Quantum free energy of scalar vibrations on a three-dimensional net with coordination 3, 4 and 5 at T = 1/4

The infinite net has sites A, B, C and D in each cell (r₁,r₂,r₃). The bonds are A–A(0,0,1), A–B, A–D, A–D(0,−1,−1), B–B(0,0,1), B–C, C–C(0,1,0), C–D(−1,0,0) and their translates, where a bare letter means cell 0. Each site has one displacement u, with mass 1 on A, B, D and 2 on C. Bonds have energy ½κ(u − u′)², with κ = 1 on every bond. With ħ and Boltzmann's constant 1, bound W, the excess of the quantum over the classical free energy per mode.

Bounds are rounded outwards (lower ones down, upper ones up), and the gaps between them come from the printed numbers.

W is the mean of g = T ln(sinh y/y), y = 2√x, over the eigenvalues x = ω² of D, the matrix of force constants with each row divided by the mass of its site. As a sum of T ln(1 + x/ν²) over Matsubara frequencies ν, g(x) has derivatives of alternating sign. The absolute entries of D map the site weights (4, 2, 1, 2) to (34, 17, 5, 15), at most 17/2 times as much, so x ≤ 17/2.

Site A has five springs to mass 1, so Dᵢᵢ = 5 and (D²)ᵢᵢ = 5² + 5×1 = 30.
Site B has one spring to mass 2 and three springs to mass 1, so Dᵢᵢ = 4 and (D²)ᵢᵢ = 4² + 1/2 + 3×1 = 39/2.
Site C has two springs to mass 2 and two springs to mass 1, so Dᵢᵢ = 2 and (D²)ᵢᵢ = 2² + 2×1/4 + 2×1/2 = 11/2.
Site D has one spring to mass 2 and two springs to mass 1, so Dᵢᵢ = 3 and (D²)ᵢᵢ = 3² + 1/2 + 2×1 = 23/2.

For k = 0, 1, …, the moments mₖ = ⟨xᵏ⟩ begin 1, 7/2, 133/8, 745/8, 18403/32, 3781, 1660397/64, 11745769/64. The means of (17/2 − x)xᵏ begin 5, 105/8, 771/16, 6927/32, 70867/64, 396467/64.

A Gauss, Radau or Lobatto rule replaces the spectrum by a few weighted nodes with the same moments up to order K, fixing none, one or both ends of x's range as nodes. The others are the roots of a polynomial that is orthogonal under the weight which vanishes at those ends. The rule integrates a Hermite interpolant of g, whose remainder has one sign, so rules with a node at 0 give lower bounds and the others upper bounds.
K = 1: Lobatto gives (10/17) g(0) + (7/17) g(17/2), so W ≥ 0.347.
   Gauss gives g(7/2), so W ≤ 0.433.
K = 2: Radau gives (5/19) g(0) + (14/19) g(19/4), so W ≥ 0.404.
   Radau gives (40/47) g(21/8) + (7/47) g(17/2) ≈ 0.2915 + 0.1257, so W ≤ 0.418.
K = 3: Lobatto gives 0.1677 g(0) + 0.74036 g(257/70) + 0.09198 g(17/2) ≈ 0 + 0.33226 + 0.07760, so W ≥ 0.4098.
   Gauss, from the roots of 280x² − 2236x + 3171, gives 0.61467 g(1.8439) + 0.385325 g(6.14179) ≈ 0.15662 + 0.25649, so W ≤ 0.4132.
K = 4: Radau, from the roots of 4228x² − 39648x + 75833, gives 0.096996 g(0) + 0.63389 g(2.6767) + 0.26911 g(6.7008) ≈ 0 + 0.22061 + 0.19105, so W ≥ 0.41166.
   Radau, from the roots of 2930x² − 19195x + 22149, gives 0.48730 g(1.4951) + 0.460666 g(5.05609) + 0.05203 g(17/2) ≈ 0.10362 + 0.26493 + 0.04390, so W ≤ 0.41245.
K = 5: Lobatto, from the roots of 44298x² − 350053x + 554594, gives 0.06643 g(0) + 0.549974 g(2.19279) + 0.346375 g(5.70944) + 0.037225 g(17/2) ≈ 0 + 0.162250 + 0.218343 + 0.031405, so W ≥ 0.41199.
   Gauss, from the roots of 176532x³ − 2178232x² + 7341241x − 5920779, gives 0.3597081 g(1.180353) + 0.47098 g(3.9318) + 0.1693155 g(7.226829) ≈ 0.062107 + 0.223074 + 0.127043, so W ≤ 0.41223.

Gaps are relative to the last row's midpoint, W ≈ 0.412, and K = 9 is skipped.
K | W ≥ | W ≤ | gap/W
6 | 0.412116 | 0.412178 | 0.015%
7 | 0.412140 | 0.412159 | 0.0046%
8 | 0.4121505 | 0.4121556 | 0.0012%
10 | 0.41215304 | 0.41215355 | 0.00012%
11 | 0.41215322 | 0.41215339 | 4.1×10⁻⁵%
These rules and 16 exact moments took 0.1 s. The Wigner–Kirkwood series begins 7/12 − 133/360 + 298/567 − 2629/2700 ≈ −0.2342, with growing terms from the second on. At K = 8, knowing only x ≤ 17 gives W ≤ 0.4121572, and having no ceiling W ≤ 0.4121589, which multiply the gap by 1.3 and 1.6.

The derivatives of √x and ln x alternate too, so the K = 11 rules put the zero-point energy per mode at 0.8873 ≤ ⟨ω⟩/2 ≤ 0.8885. For the classical free energy T⟨ln(ω/T)⟩ they give only the upper bound 0.4745, since the lower rule has a node at ω = 0.